The second heavy-hole miniband of a GaAs/AlGaAs superlattice with five layers in 9.5 nm

At zero in-plane momentum, a heavy hole's envelope u(z) has H = −(d/dz) p (d/dz) + V, with p = (38.1/m) meV nm² for a relative mass m. These model layers repeat without end:

layer | material | d (nm) | V (meV) | m
1 | Al0.4Ga0.6As | 0.5 | 200 | 0.39
2 | GaAs | 3 | 0 | 0.35
3 | Al0.1Ga0.9As | 1 | 50 | 0.36
4 | Al0.4Ga0.6As | 1.5 | 200 | 0.39
5 | GaAs | 3.5 | 0 | 0.35

Enclose miniband 2 for all Bloch vectors, in meV.

All bounds are rounded outwards (lower ones down, upper ones up). Widths, gaps and percentages come from the printed bounds.

A free (Neumann) cut lets u jump, so it can only lower the levels. A hard (Dirichlet) one forces u = 0, and can only raise them. Neither leaves any dependence on the Bloch vector. Cutting all five interfaces leaves boxes with levels V + p(jπ/d)², from j = 0 if free and j = 1 if hard. Here p ≈ 97.69, 108.857, 105.83, 97.69, 108.857 and pπ²/d² ≈ 3857, 119.4, 1045, 428.5, 87.70. Rounded outwards, the free levels start 0, 0, 50 and the hard ones 88, 120, 351.

Cutting through the middles of layers 1 and 4 leaves two wells.

between layers | lowest free levels ≥ | lowest hard levels ≤
1 and 4 | 27.6, 118.4 | 52.5, 197.1
4 and 1 | 26.6, 122.7 | 55.9, 222.8

Sorted, these put miniband 2 in [27.6, 55.9] and miniband 3 above 118.4, which proves a gap between them.

Each level is certified by a count. A layer's solution with end values u and w gives ⟨H − E⟩ = a(u² + w²) − 2buw, where q = √(|E − V|/p), a = pq cot qd and b = pq/sin qd (hyperbolic if E < V). Adding these forms gives an exact Schur complement, a cyclic matrix in which neighbouring interfaces couple by −b (the last by +b if u is antiperiodic). So the levels below E number Σ ⌊qd/π⌋, over layers with E > V, plus that matrix's negative pivots (Wittrick–Williams).

By Floquet theory the bottom of miniband 2 is the second antiperiodic level. At E = 47.6, with p and q unrounded in the later columns:

layer | E − V | q | qd | a | b
1 | −152.4 | 1.2490 | 0.624 | 220.15 | 183.24
2 | 47.6 | 0.6613 | 1.984 | −31.54 | 78.59
3 | −2.4 | 0.1506 | 0.151 | 106.63 | 105.43
4 | −152.4 | 1.2490 | 1.873 | 127.91 | 38.39
5 | 47.6 | 0.6613 | 2.314 | −66.21 | 97.80

From the interface before layer 1, the diagonal is 153.94, 188.61, 75.09, 234.54, 61.70 and the corner entry 97.80. These rounded entries have pivots 154, −29.5, 284, 195, 0.55, of the same signs as the exact ones, so the count is 0 + 1 = 1 and the bottom is above 47.6.

The top of miniband 2 is the second periodic level. At E = 54:

layer | E − V | q | qd | a | b
1 | −146 | 1.2225 | 0.611 | 219.13 | 183.73
2 | 54 | 0.7043 | 2.113 | −46.18 | 89.51
3 | 4 | 0.1944 | 0.194 | 104.50 | 106.50
4 | −146 | 1.2225 | 1.834 | 125.69 | 39.17
5 | 54 | 0.7043 | 2.465 | −95.50 | 122.47

From the interface before layer 1, the diagonal is 123.63, 172.95, 58.32, 230.19, 30.19 and the corner entry −122.47. These rounded entries have pivots 124, −100, 138, 148, −1.7, of the same signs as the exact ones, so the count is 0 + 2 = 2 and the top is below 54.

Bisecting on the same count gives the levels for each choice of cut:

cut at | bottom ≥ | top ≤ | excess over the last row's width | time
every interface | 0 | 120 | 1808% | –
every barrier | 27.6 | 55.9 | 350% | 0.3 s
middle of layer 1 only | 29.9 | 54.0 | 283% | 74 ms on average
middle of layer 2 only | 33.7 | 115.4 | 1199% | –
middle of layer 3 only | 42.8 | 64.3 | 242% | –
middle of layer 4 only | 47.47 | 54.17 | 6.5% | –
middle of layer 5 only | 40.6 | 118.7 | 1142% | –
no cut | 47.64 | 53.93 | – | 40 ms

With no cut, the bottom is also at most 47.65 and the top at least 53.92, so the width lies in [6.27, 6.29]. Miniband 1 ends in [29.90, 29.91], so the gap below lies in [17.73, 17.75]. Miniband 3 starts in [120.41, 120.42], so the gap above lies in [66.48, 66.50].